Is there a gap in a chain of 3 species with biased exchange?

Each site of an infinite chain has the states |0⟩, |1⟩, |2⟩, and H = Σhᵢ, where hᵢ acts on 2 consecutive sites as P₁ + P₂ + P₃ + (1/4)P₄, with orthogonal projectors on
P₁: |01⟩ − 3|10⟩
P₂: |02⟩ − 3|20⟩
P₃: |12⟩ − 4|21⟩
P₄: the span of |11⟩, |22⟩
Bound Δ, the infimum of the positive spectrum over all finite defects and domain walls between zero-energy states.

All bounds are rounded outwards (lower ones down, upper ones up). The percentage width comes from the printed bounds, as does the percentage after “at least”, which is rounded down.

The moves conserve the counts N(1) and N(2). Up to period 3, the repeating pattern on which no term acts is 0.

Upper bounds. H maps a finite defect in such patterns only to other shapes and positions of it, and any positive level among these is at least Δ (z is the Bloch phase per step, tried at ±1). A search of hundreds of defects for low levels gave this example:
- …000 1 000… only hops, in steps of 1. On it 10H = 10 − 3z − 3z⁻¹. At z = 1 this is 2/5.

On 3 sites, h₁+h₂ splits the strings on which it acts into connected classes:
001 010 100 (and 1 more with this spectrum): [[1,−3,0], [−3,10,−3], [0,−3,9]]/10, eigenvalues 0, 7/10, 13/10
011 101 110 (and 1 more with this spectrum): [[7,−6,0], [−6,20,−6], [0,−6,23]]/20, characteristic polynomial 400x³ − 1000x² + 689x − 107, eigenvalues 0.219, 0.863, 1.42
012 021 102 120 201 210: [[27,−40,−51,0,0,0], [−40,177,0,0,−51,0], [−51,0,170,−51,0,0], [0,0,−51,163,0,−40], [0,−51,0,0,170,−51], [0,0,0,−40,−51,313]]/170, eigenvalues 0, 7/10 (×2), 13/10 (×2), 2
111 (and 1 more with this spectrum): 1/2
112 121 211 (and 1 more with this spectrum): [[21,−16,0], [−16,68,−16], [0,−16,81]]/68, characteristic polynomial 4624x³ − 11560x² + 8125x − 1317, eigenvalues 0.231, 0.902, 1.37

A short certificate, checked exactly, is M = {h₁,h₂} + ΣᵢΣ_P aᵢ(P) g(P) Pᵢ ≥ 0, where h = Σg(P) P:
projector | g | a₁, a₂ | g − Σa
P₁, P₂ | 1 | 0.7, 0.13 | 0.17
P₃ | 1 | 0.4, 0.43 | 0.17
P₄ | 1/4 | 0.04, 0.04 | 0.17
The anticommutators have total weight 1 at distance 1, as in H², and farther terms commute and have products ≥ 0. So the translates of M add up to at most H² − 0.17H, and Δ ≥ 0.17.

Lower bounds. Let εₘ be the least nonzero level of m consecutive terms with open ends. Terms more than 1 apart commute, so their products are ≥ 0, and ‖h‖ ≤ 1. Squaring the block and adding its translates, as Knabe did, then gives Δ ≥ (mεₘ − 1)/(m − 1). Gosset and Mozgunov's weights j(m + 1 − j) on the terms give (28/27)(ε₆ − 3/28) at m = 6. More flexibly, a semidefinite program makes Σᵢⱼhᵢhⱼ/(m − |i − j|) − γΣhᵢ/m + Y⊗1 − 1⊗Y ≥ 0 on the block, where Y acts on the excited states of m − 1 terms, within each class of strings that they connect. Over all translates Y cancels and only distant products are missing, so H² ≥ γH and Δ ≥ γ.
m | largest matrix | εₘ ≥ | in the class of | Knabe | Gosset–Mozgunov | unknowns in Y | γ | seconds
2 | 6 | 0.2185 | 011 | none | none | 5 | 0.193 | 0.04
3 | 12 | 0.2029 | 0112 | none | none | 47 | 0.399999 | 0.08
4 | 30 | 0.1980 | 00112 | none | none | – | not run | 0.02
5 | 90 | 0.1971 | 000112 | none | 0.0593 | – | not run | 0.05
6 | 210 | 0.1969 | 0000112 | 0.0362 | 0.0930 | – | not run | 0.2

What mattered at m = 3. Each version of that inequality is limited by a worst block state (uncertified), whose products at distance 0, 1, … add up to about the best γ, in units of its energy. With Y = 0 it has 9, 86, 5% of its energy on successive terms, whereas Y forces equal shares.
version | % of its energy in the leading parts of h | products by distance | γ
Y = 0 | P₄: 89, P₁: 7, P₃: 4, the rest: <1 | 0.330, −0.179, 0.0004 | 0.151
no products beyond distance 1 | P₁: 50, P₂: 50 | 1.000, −0.600 | 0.399999
full | P₂: 59, P₁: 41 | 1.000, −0.600, ≈0 | 0.399999

So 0.399999 ≤ Δ ≤ 2/5, a width of under 0.001% of the upper bound. The level ε₆ ≤ 0.1970, with ≈0, <1, 1, 7, 89, 3% of its energy on successive terms, lies at least 50% below Δ: the ends put it inside the bulk gap.